Bose–Bose mixture on the comb at filling 1/4 + 1/4

Each site of the infinite comb (a backbone of A sites, each with one B site hanging from it) holds any number of bosons a and b, with n = n_a + n_b. An A site (1/2 of all) has 2 backbone bonds and 1 tooth bond, and a B site has 1 tooth bond.
H = −Σ_backbone K_ij − Σ_tooth K_ij + Σ u_i, with K_ij = a_i†a_j + ½b_i†b_j + h.c. and u = 10n_a(n_a − 1) + 10n_b(n_b − 1) + 10n_a n_b.
Bound e, the lowest energy per site at mean density ⟨n_a⟩ = 1/4 and ⟨n_b⟩ = 1/4.

Bounds and percentage ranges are rounded outwards (lower ends down, upper ends up). Gaps and other percentages come from the printed numbers.

Anderson's bound writes H as a sum of overlapping cluster Hamiltonians h, each at least its lowest level. A chemical potential handles the density: replacing u by v = u + 0.7n_a − 0.1n_b shifts e by 0.15. Each h conserves N = Σ n, so small N can be diagonalized (levels at or near the minimum are rounded down, to certified floors). For the tail of large N, h is bounded by a sum of one-site floors, since K_ij ≤ κ_i + κ_j with κ = n_a + ½n_b, and minimizing over the composition gives u ≥ (15/2)n² − 10n. Of the coefficients of n_a and n_b, the lower is used for n.
A backbone bond has h = −K₁₂ + (1/3)(v₁ + v₂). On |a, b⟩, |ab, 0⟩ (symmetrized) it is [0.2, −3/2; −3/2, 53/15]. For N = 0…2 the lowest levels, with their (N_a, N_b), are 0, −0.7667 (1, 0), −0.376 (1, 1). For whole n the floor is 2.5n² − 4.1n ≥ 3n − 4.6 on each end, so h ≥ 3N − 9.2, which is at least −0.2 from N = 3 on.
A tooth bond, from A to B, has h = −K₁₂ + (1/3)v₁ + v₂. On |0, ab⟩, |b, a⟩, |a, b⟩, |ab, 0⟩ it is [10.6, −1/2, −1, 0; −1/2, 2/3, 0, −1; −1, 0, 2/15, −1/2; 0, −1, −1/2, 53/15]. For N = 0…3 the lowest levels, with their (N_a, N_b), are 0, −0.5678 (0, 1), −0.231 (0, 2), 3.212 (1, 2). For whole n the floor is 2.5n² − 4.1n ≥ 9n − 16.8 on A and 7.5n² − 10.6n ≥ 9n − 12.1 on B, so h ≥ 9N − 28.9, which is at least 7.1 from N = 4 on.
So e ≥ −0.15 + 1/2 × (−0.7667) + 1/2 × (−0.5678) ≥ −0.818.

For the star of bonds around an A site, let h be 0.68u + 0.47n_a + 0.01n_b at the centre, plus the mean of 0.32u + 0.02n_a − 0.2n_b − K over its 2 backbone neighbours, plus u + 0.49n_a − 0.19n_b − K for its tooth neighbour. For N = 0…7 the lowest levels, with their (N_a, N_b), are 0, −0.853 (1, 0), −1.038 (1, 1), −1.0405 (1, 2), −0.579 (1, 3), 0.883 (2, 3), 2.606 (2, 4), 6.981 (3, 4). For whole n the floor is 5.1n² − 8.33n ≥ 4n − 7.23 on the centre, 1.2n² − 2.09n ≥ 4n − 7.47 on each of 2 tips and 7.5n² − 10.69n ≥ 4n − 7.19 on one tip, so h ≥ 4N − 29.36, which is at least 2.64 from N = 8 on. The stars add up to H with u replaced by u + 0.49n_a − 0.19n_b, so e ≥ −0.075 + 1/2 × (−1.0405) ≥ −0.596.

Trial states bound e from above. The best Gutzwiller product of one-site states that was found has probabilities P(0), P(1), … ≈ 0.496, 0.496, 0.008, <0.001, … with |⟨a⟩| = 0.47 and |⟨b⟩| = 0.35 on A, and 0.513, 0.486, 0.001, <0.001, … with |⟨a⟩| = 0.32 and |⟨b⟩| = 0.42 on B. From its unrounded amplitudes, on-site energy 0.057 and hopping −0.499 give e ≤ −0.442. Products of clusters of 2 sites, holding all the tooth bonds, give −0.478. Matrix-product states of bond dimension 2, 4, 8 and 12 give −0.511, −0.520, −0.524 and −0.525.

In the table, a cluster's bonds first have equal weights within a class, each with its share of its ends. Then each u, n_a, n_b and bond gets its own weight. The chemical potential is optimized for every entry. Sectors up to the listed N (lower for a row's smaller clusters) are certified one by one, on symmetric states, which hold the lowest level by Perron–Frobenius. An asterisk means that the tail's floor is reached, so a higher N could do better. Gaps from the reweighted bounds to −0.525 are relative to T = 0.574, the size of the hopping energy in the matrix-product state.
clusters | sites | N ≤ | states in the largest sector | e ≥ (equal) | e ≥ (reweighted) | gap | seconds
bonds | 2, 2 | 18 | 100 | −0.817 | −0.771 | 43% | 2
pairs of adjacent bonds of one class + tooth bonds | 3, 2 | 10 | 225 | −0.705 | −0.686* | 28% | 2
stars | 4 | 8 | 653 | −0.597 | −0.595 | 12% | 1
sections 2 sites long | 4 | 8 | 617 | −0.632 | −0.632 | 19% | 0.6

Once averaged over the lattice's symmetries, a state has the same ⟨n⟩, ⟨u⟩ and ⟨K⟩ throughout each class, and reweighting exploits that. The optimum of the equally weighted stars has these uncertified averages:
part | averages | its best share of the class's u or K
α: 1 A site of degree 3 | ⟨n⟩ = 0.55, ⟨u⟩ = 0.100 | 0.68
β: 2 A sites of degree 1 | ⟨n⟩ = 0.49, ⟨u⟩ = 0.080 | 0.32
γ: 1 B site of degree 1 | ⟨n⟩ = 0.47, ⟨u⟩ = 0.013 | 1.00
2 backbone bonds α–β | ⟨K⟩ = 0.67 | 1.00
1 tooth bond α–γ | ⟨K⟩ = 0.62 | 1.00
After reweighting, ⟨u⟩ = 0.083 on A sites, ⟨u⟩ = 0.012 on B sites, ⟨K⟩ = 0.67 on backbone bonds and ⟨K⟩ = 0.61 on tooth bonds. Leaving the weights of n or of u unoptimized gives −0.597 or −0.595. With all weights free, also making equivalent sites agree on every P(n) up to n = 4 gives −0.594. At the reweighted optimum (−0.595) the 4-site cluster has N = 2 (other N have weight under 0.01). Thus −0.594 ≤ e ≤ −0.525, and the Gutzwiller bound is too high by 14% to 27% of T.

With the hopping scaled by s, using reweighted stars:
s | e ≥ | Gutzwiller e ≤
1/4 | −0.138 | −0.099
1/2 | −0.284 | −0.206
3/4 | −0.437 | −0.320
5/4 | −0.757 | −0.570
3/2 | −0.925 | −0.705
2 | −1.274 | −0.995
As e is concave in s, the true hopping energy at s = 1 is at least (−1.274 + 0.525)/1 = −0.749 and at most (−0.525 + 0.138)/0.75 = −0.516.